Two-electron density-matrix bounds for triplet RuH⁺ at 3.1 Å, (8e, 7o)

The bond is stretched from 1.54 to 3.1 Å. H is the Coulomb Hamiltonian of 8 electrons in the 7 natural orbitals of a ³B₂ CASSCF/def2-TZVP (core potential on Ru) solution, with 4 inner orbitals (2 a₁, 1 b₁, 1 b₂) kept full. This finite model is defined by its integrals in double precision, and its lower bounds say nothing about the continuum.

Orbitals (C2v labels; main atomic weights):
1 (b₂): Ru 4dπ
2 (a₁): Ru 4d
3 (a₁): σ; Ru 4d 52%, H 1s 48%
4 (b₁): Ru 4dπ
5 (a₂): Ru 4dδ
6 (a₁): σ*; H 1s 51%, Ru 4d 48%
7 (a₁): Ru 5sσ

The determinant Φ with occupations |2221100⟩ and unpaired spins up lies at −94.1727 hartree. E is H's lowest triplet eigenvalue, in millihartree (mEh) from there, and −E will be called the correlation energy. How closely does each positivity condition bound E, and what does it forbid?

Energy bounds are rounded outwards (lower ones down, upper ones up). The gaps and percentages that follow come from the printed numbers, and are rounded down where marked ≥.

⟨H⟩ is linear in the one- and two-electron density matrices (the moments), so its minimum under conditions that every state obeys is a lower bound, here certified in interval arithmetic. The minimizing moments are called the optimum. With annihilators a, occupations n = a†a and their total N, ⟨B†B⟩ ≥ 0 for any linear combination B of monomials aa (D), a†a† (Q) or a†a (G). For aaa (T1) or a†aa (T2), the three-electron terms cancel in ⟨B†B + BB†⟩ ≥ 0. With S_z = S = 1, the sum rules are ⟨X(N↑ − 5)⟩ = ⟨X(N↓ − 3)⟩ = ⟨XS₊⟩ = 0 for X = 1 or a†a. They fix 10 ↑↑, 15 ↑↓ and 3 ↓↓ electron pairs, and 1, 8 and 6 hole pairs. The 513 distinct moments fill blocks of these sizes.
operators | A₁ | A₂ | B₁ | B₂
D, Q, ΔS_z = 0 | 19 | 10 | 10 | 10
D, Q, ΔS_z = ±1 | 6 | 5 | 5 | 5
G, ΔS_z = 0 | 38 | 20 | 20 | 20
G, ΔS_z = ±1 | 19 | 10 | 10 | 10
T1, ΔS_z = ±1/2 | 39 | 36 | 36 | 36
T1, ΔS_z = ±3/2 | 5 | 10 | 10 | 10
T2, ΔS_z = ±1/2 | 145 | 115 | 115 | 115
T2, ΔS_z = ±3/2 | 39 | 36 | 36 | 36

Full CI (149 ³B₂ functions) gives a state Ψ with the leading weights |2221100⟩ 0.384, |2211110⟩ 0.313, |2201120⟩ 0.285, |2111111⟩ 0.0049, |1222001⟩ 0.0011, |1122200⟩ 0.00095 and occupations 1.988, 1.988, 1.101, 1.003, 1.002, 0.900, 0.019. With such a weight, Φ may lie well above the Hartree–Fock determinant, which would make relative gaps look smaller. Another triplet lies only about 4.1 mEh higher, so an optimum may resemble a mixture of states more than Ψ. Ψ proves E ≤ −216.879 and is numerically exact, so a lower bound's gap to that is its own slack. Among cheaper upper bounds, CISD (49 functions) gives −214.5, CISDT (105 functions) gives −215.58 and CISDTQ (143 functions) gives −216.878, with excitations counted by orbital occupations.

In the ladder, Pauli caps each spin orbital at one electron. An eigenvalue is the least value of a condition's mean square over B with coefficients of norm 1, and the last column has those below −10⁻⁵ of the next two conditions, at each optimum.
conditions | E ≥ | gap | gap over −E | seconds | eigenvalues
D | −1514 | 1297.121 | 598% | 0.2 | Q −3.0, G −13
D+Pauli | −986 | 769.121 | 355% | 0.2 | Q −1.0, G −5.0
DQ | −311.5 | 94.621 | 44% | 0.2 | G −1.0, T1 −0.48
DG | −239.4 | 22.521 | 10% | 0.3 | Q −0.11, T1 −0.10
DQG | −230.01 | 13.131 | 6.1% | 0.4 | T1 −0.065, T2 −0.15
DQG+T1 | −222.67 | 5.791 | 2.7% | 0.7 | T2 −0.045
DQG+T2 | −217.671 | 0.792 | 0.37% | 5.5 | T1 −0.00074
DQG+T1+T2 | −217.659 | 0.780 | 0.36% | 6.7 | –

D alone lets orbital 5 [Ru 4dδ] hold 4.00 electrons, and Pauli closes 41% of the D gap.

The D+Pauli optimum violates Q, for example on orbitals 1 [Ru 4dπ] and 5 [Ru 4dδ]. For B = a†₁↑a†₅↑, B†B = (1−n₁↑)(1−n₅↑) = 1 − n₁↑ − n₅↑ + n₁↑n₅↑ has the rounded mean 0.000 in Ψ, but −0.933 in that optimum. In all, Q closes 88% of the D+Pauli gap. Imposing this inequality alone gives E ≥ −984, or 0.3% of the gain from Q. All of Q on these 2 orbitals gives E ≥ −973, or 1.9% of that gain.

The DQ optimum violates G, for example on orbitals 3 [σ], 5 [Ru 4dδ] and 6 [σ*]. Take B₁ = a†₅↑a₃↓ and B₂ = a†₅↑a₆↓.
rounded mean of | Ψ | DQ
B₁†B₁ = n₃↓(1−n₅↑) = n₃↓ − n₃↓n₅↑ | 0.002 | −0.087
B₂†B₂ = (1−n₅↑)n₆↓ = n₆↓ − n₅↑n₆↓ | 0.001 | −0.092
B₁†B₂ = (1 − n₅↑)a†₃↓a₆↓ | 0.001 | −0.433
The last column's −0.092 for B₂ is already impossible, and the cross term makes it worse. For B = B₁ + B₂, ⟨B†B⟩ = −0.087 − 0.092 − 2×0.433 = −1.045, against 0.005 in Ψ. In all, G closes 86% of the DQ gap. Imposing this 2×2 block alone gives E ≥ −309.8, or 2.1% of the gain from G. All of G on these 3 orbitals gives E ≥ −305.1, or 7.9% of that gain.

The DG optimum violates Q, for example on orbital 4 [Ru 4dπ]. For B = a†₄↑a†₄↓, B†B = (1−n₄↑)(1−n₄↓) = 1 − n₄↑ − n₄↓ + n₄↑n₄↓ has the mean 0.003 in Ψ, but −0.020 in that optimum. In all, Q closes 42% of the DG gap. Imposing this inequality alone gains next to nothing.

The DQG optimum violates T1, for example on orbitals 2 [Ru 4d], 4 [Ru 4dπ] and 5 [Ru 4dδ]. For B = a₅↓a₄↓a₂↓ (braces are anticommutators), {B†, B} = n₂↓n₄↓n₅↓ + (1−n₂↓)(1−n₄↓)(1−n₅↓) = 1 − n₂↓ − n₄↓ − n₅↓ + n₂↓n₄↓ + n₂↓n₅↓ + n₄↓n₅↓ has the mean 0.005 in Ψ, but −0.020 in that optimum. In all, T1 closes 56% of the DQG gap. Imposing this inequality alone gives E ≥ −229.97, or 0.5% of the gain from T1. All of T1 on these 3 orbitals gives E ≥ −229.97, or 0.5% of that gain.

The DQG optimum violates T2, for example on orbitals 1 [Ru 4dπ], 2 [Ru 4d], 3 [σ], 4 [Ru 4dπ], 5 [Ru 4dδ] and 6 [σ*]. Take B₁ = a†₃↑a₄↓a₁↓, B₂ = a†₆↑a₄↓a₁↓, B₃ = a†₃↑a₅↓a₂↓ and B₄ = a†₆↑a₅↓a₂↓, with {B₁†, B₄} = {B₂†, B₃} = 0.
rounded mean of | Ψ | DQG
{B₁†, B₁} = n₁↓(1−n₃↑)n₄↓ + (1−n₁↓)n₃↑(1−n₄↓) = n₃↑ − n₁↓n₃↑ + n₁↓n₄↓ − n₃↑n₄↓ | 0.003 | 0.134
{B₂†, B₂} = n₁↓n₄↓(1−n₆↑) + (1−n₁↓)(1−n₄↓)n₆↑ | 0.002 | 0.124
{B₃†, B₃} = n₂↓(1−n₃↑)n₅↓ + (1−n₂↓)n₃↑(1−n₅↓) | 0.003 | 0.046
{B₄†, B₄} = n₂↓n₅↓(1−n₆↑) + (1−n₂↓)(1−n₅↓)n₆↑ | 0.003 | 0.045
{B₁†, B₂} = −[n₁↓n₄↓ − (1−n₁↓)(1−n₄↓)]a†₆↑a₃↑ = (1 − n₁↓ − n₄↓)a†₆↑a₃↑ | −0.001 | −0.037
{B₁†, B₃} = [(1−n₃↑) + n₃↑]a†₁↓a†₄↓a₅↓a₂↓ = a†₁↓a†₄↓a₅↓a₂↓ | −0.001 | 0.066
{B₂†, B₄} = [(1−n₆↑) + n₆↑]a†₁↓a†₄↓a₅↓a₂↓ = a†₁↓a†₄↓a₅↓a₂↓ | −0.001 | 0.066
{B₃†, B₄} = −[n₂↓n₅↓ − (1−n₂↓)(1−n₅↓)]a†₆↑a₃↑ = (1 − n₂↓ − n₅↓)a†₆↑a₃↑ | 0.000 | −0.031
For B = B₁ + B₂ − 2B₃ − 2B₄, the last column gives ⟨B†B + BB†⟩ = 0.134 + 0.124 + 4×0.046 + 4×0.045 − 2×0.037 − 4×0.066 − 4×0.066 − 8×0.031 = −0.228, against 0.035 in Ψ. In all, T2 closes 94% of the DQG gap. Imposing this 4×4 block alone gives E ≥ −229.94, or 0.6% of the gain from T2. All of T2 on these 6 orbitals gives E ≥ −221.19, or 71% of that gain.

T2 closes 87% of the DQG+T1 gap. Its eigenvalue −0.045 at that optimum belongs to B = 0.30 a†₁↓a₄↓a₂↓ − 0.25 n₄↓a₅↓ − 0.24 n₂↓a₅↓ + 0.24 n₁↓a₅↓ − 0.23 a†₆↓a₅↓a₂↓ + …

The optima's moments, here and above, are uncertified. In this selection, n with no arrow counts both spins, and S is an orbital's spin.
rounded mean of | Ψ | DQG+T1+T2 | DQG+T1 | DQG | DQ
n₁ | 1.988 | 1.912 | 1.670 | 1.650 | 1.393
n₂ | 1.988 | 1.892 | 1.630 | 1.616 | 1.320
n₃ | 1.101 | 1.122 | 1.179 | 1.194 | 1.156
n₄ | 1.003 | 1.068 | 1.255 | 1.251 | 1.334
n₅ | 1.002 | 1.055 | 1.222 | 1.251 | 1.140
n₆ | 0.900 | 0.923 | 1.006 | 1.007 | 1.075
n₇ | 0.019 | 0.029 | 0.038 | 0.030 | 0.583
a†₆↑a†₆↓a₃↓a₃↑ | −0.335 | −0.318 | −0.259 | −0.269 | −0.136
a†₇↑a†₇↓a₂↓a₂↑ | −0.044 | −0.045 | −0.041 | −0.045 | −0.015
a†₇↑a†₇↓a₁↓a₁↑ | −0.043 | −0.046 | −0.043 | −0.047 | −0.063
S₄·S₅ | 0.248 | 0.218 | 0.140 | 0.137 | −0.043
S₃·S₅ | −0.081 | −0.081 | −0.070 | −0.076 | −0.175

So −217.659 ≤ E ≤ −216.879. CISD provably holds at least 214.5/230.01 ≥ 93.2% of the correlation energy by DQG, and 214.5/217.659 ≥ 98.5% by DQG+T1+T2.